27 free fermions in a polyomino of 16 squares

· · A B ·
C D E F G
H I J K L
M N O P ·

A to P are unit squares. Spinless fermions fill the lowest 27 levels λₙ of the continuum −∇² in their union, which has hard walls. Bound each level and the total energy. Which level is sin πx sin πy?

Bounds are rounded outwards (lower ones down, upper ones up). Gaps and percentages come from the printed bounds.

With area 16, the Li–Yau bound on the sum is 2π×27²/16 ≥ 286.2. Cutting the region into rectangles, and freeing each side that isn't entirely wall, lowers every level. A rectangle's levels are π² times the sum of (half-waves/length)² along x and y:

piece | size | hard on | levels/π²
AB | 2×1 | left, right, top | (1/2)² + (1/2)² = 1/2; 1 + (1/2)² = 5/4; too high: (1/2)² + (3/2)² = 5/2
CDEFHIJKMNOP | 4×3 | left, bottom | (1/8)² + (1/6)² = 25/576; (3/8)² + (1/6)² = 97/576; (1/8)² + (1/2)² = 17/64; (3/8)² + (1/2)² = 25/64; (5/8)² + (1/6)² = 241/576; (5/8)² + (1/2)² = 41/64; (1/8)² + (5/6)² = 409/576; (7/8)² + (1/6)² = 457/576; (3/8)² + (5/6)² = 481/576; (7/8)² + (1/2)² = 65/64; (5/8)² + (5/6)² = 625/576; (9/8)² + (1/6)² = 745/576; (1/8)² + (7/6)² = 793/576; (7/8)² + (5/6)² = 841/576; (3/8)² + (7/6)² = 865/576; (9/8)² + (1/2)² = 97/64; (5/8)² + (7/6)² = 1009/576; (11/8)² + (1/6)² = 1105/576; (9/8)² + (5/6)² = 1129/576; (7/8)² + (7/6)² = 1225/576; (11/8)² + (1/2)² = 137/64; (1/8)² + (3/2)² = 145/64; (3/8)² + (3/2)² = 153/64; too high: (11/8)² + (5/6)² = 1489/576
GL | 1×2 | right, bottom, top | (1/2)² + (1/2)² = 1/2; (1/2)² + 1 = 5/4; too high: (1/2)² + (3/2)² = 5/2

Hard partitions raise every level:

piece | size | levels/π²
AB | 2×1 | (1/2)² + 1 = 5/4; 1 + 1 = 2; too high: (3/2)² + 1 = 13/4
CDEFHIJKMNOP | 4×3 | (1/4)² + (1/3)² = 25/144; (1/2)² + (1/3)² = 13/36; (1/4)² + (2/3)² = 73/144; (3/4)² + (1/3)² = 97/144; (1/2)² + (2/3)² = 25/36; (3/4)² + (2/3)² = 145/144; (1/4)² + 1 = 17/16; 1 + (1/3)² = 10/9; (1/2)² + 1 = 5/4; 1 + (2/3)² = 13/9; (3/4)² + 1 = 25/16; (5/4)² + (1/3)² = 241/144; (1/4)² + (4/3)² = 265/144; 1 + 1 = 2; (5/4)² + (2/3)² = 289/144; (1/2)² + (4/3)² = 73/36; (3/4)² + (4/3)² = 337/144; (3/2)² + (1/3)² = 85/36; (5/4)² + 1 = 41/16; (3/2)² + (2/3)² = 97/36; 1 + (4/3)² = 25/9; (1/4)² + (5/3)² = 409/144; (1/2)² + (5/3)² = 109/36; too high: (7/4)² + (1/3)² = 457/144
GL | 1×2 | 1 + (1/2)² = 5/4; 1 + 1 = 2; too high: 1 + (3/2)² = 13/4

Crouzeix–Raviart levels μₙ on triangles of diameter at most h give 1/λₙ ≤ 1/μₙ + (0.1893h)² (Liu). This proves λ₃₂ ≥ 30.1, which lets the Lehmann–Goerisch method turn 31 piecewise polynomial Ritz functions into lower bounds. Level by level, there are four lower bounds and two upper ones:

n | ≥ cut | ≥ enclosing 5×4 box | ≥ Liu | ≥ Lehmann | ≤ Ritz | ≤ partitioned
1 | 0.42 | 1.01 | 1.41 | 1.42317 | 1.42318 | 1.72
2 | 1.66 | 2.19 | 2.77 | 2.77966 | 2.77967 | 3.57
3 | 2.62 | 2.86 | 4.09 | 4.11331 | 4.11332 | 5.01
4 | 3.85 | 4.04 | 4.94 | 4.96052 | 4.96053 | 6.65
5 | 4.12 | 4.16 | 5.75 | 5.77159 | 5.77160 | 6.86
6 | 4.93 | 5.94 | 7.11 | 7.13830 | 7.13831 | 9.94
7 | 4.93 | 6.02 | 7.80 | 7.83309 | 7.83310 | 10.49
8 | 6.32 | 6.93 | 9.27 | 9.33226 | 9.33228 | 10.97
9 | 7.00 | 7.13 | 10.40 | 10.46421 | 10.46423 | 12.34
10 | 7.83 | 8.78 | 10.95 | 11.01470 | 11.01472 | 12.34
11 | 8.24 | 9.10 | 11.14 | 11.21444 | 11.21446 | 12.34
12 | 10.02 | 10.26 | 12.32 | 12.38930 | 12.38932 | 14.26
13 | 10.70 | 10.48 | 14.28 | 14.36346 | 14.36348 | 15.43
14 | 12.33 | 11.44 | 14.55 | 14.65275 | 14.65278 | 16.52
15 | 12.33 | 11.86 | 15.68 | 15.81107 | 15.81110 | 18.17
16 | 12.76 | 12.33 | 15.85 | 15.95024 | 15.95027 | 19.74
17 | 13.58 | 13.42 | 16.83 | 16.97771 | 16.97774 | 19.74
18 | 14.41 | 14.82 | 18.66 | 18.82053 | 18.82057 | 19.74
19 | 14.82 | 15.42 | 19.05 | 19.21551 | 19.21554 | 19.81
20 | 14.95 | 15.81 | 19.60 | 19.73920 | 19.73921 | 20.02
21 | 17.28 | 16.18 | 21.00 | 21.23051 | 21.23059 | 23.10
22 | 18.93 | 16.67 | 21.61 | 21.81725 | 21.81734 | 23.31
23 | 19.34 | 17.00 | 22.43 | 22.66690 | 22.66705 | 25.30
24 | 20.99 | 18.97 | 23.73 | 24.01806 | 24.01824 | 26.60
25 | 21.12 | 19.73 | 24.29 | 24.55605 | 24.55630 | 27.42
26 | 22.36 | 19.76 | 25.22 | 25.49138 | 25.49180 | 28.04
27 | 23.59 | 19.96 | 26.19 | 26.46883 | 26.46951 | 29.89

Below, bracketing sums the cut and partitioned columns, and the finer Liu row and the last row sum theirs. The other rows are separate runs. Rows with a polynomial degree use Lehmann–Goerisch and Ritz, on meshes that are plain or graded towards the re-entrant corners. Liu's totals are compared with the last upper bound.

method | size | total ≥ | total ≤ | gap/upper | time
bracketing | 3 and 3 pieces | 311 | 440 | 29% | –
Liu, h = 0.35 | 732 edges | 347.4 | – | 11% | 0.1 s
Liu, h = 0.088 | 12144 edges | 386.9 | – | 0.85% | 2.9 s
degree 2 | 221 functions | no bound, as Ritz value 31 is 31.13 | 403.9 | – | 20 ms
degree 3 | 523 functions | 386.6 | 391.0 | 1.1% | 80 ms
degree 3, graded | 829 functions | 388.5 | 390.7 | 0.56% | 0.1 s
degree 5, graded | 3251 functions | 390.2140 | 390.2163 | 0.00059% | 0.5 s

The function sin πx sin πy vanishes on every grid line, so 2π² = 19.739… is an exact level. Only the enclosure of λ₂₀ contains it, so it is that level, and simple. It has 16 nodal domains, where Courant's theorem allows 20.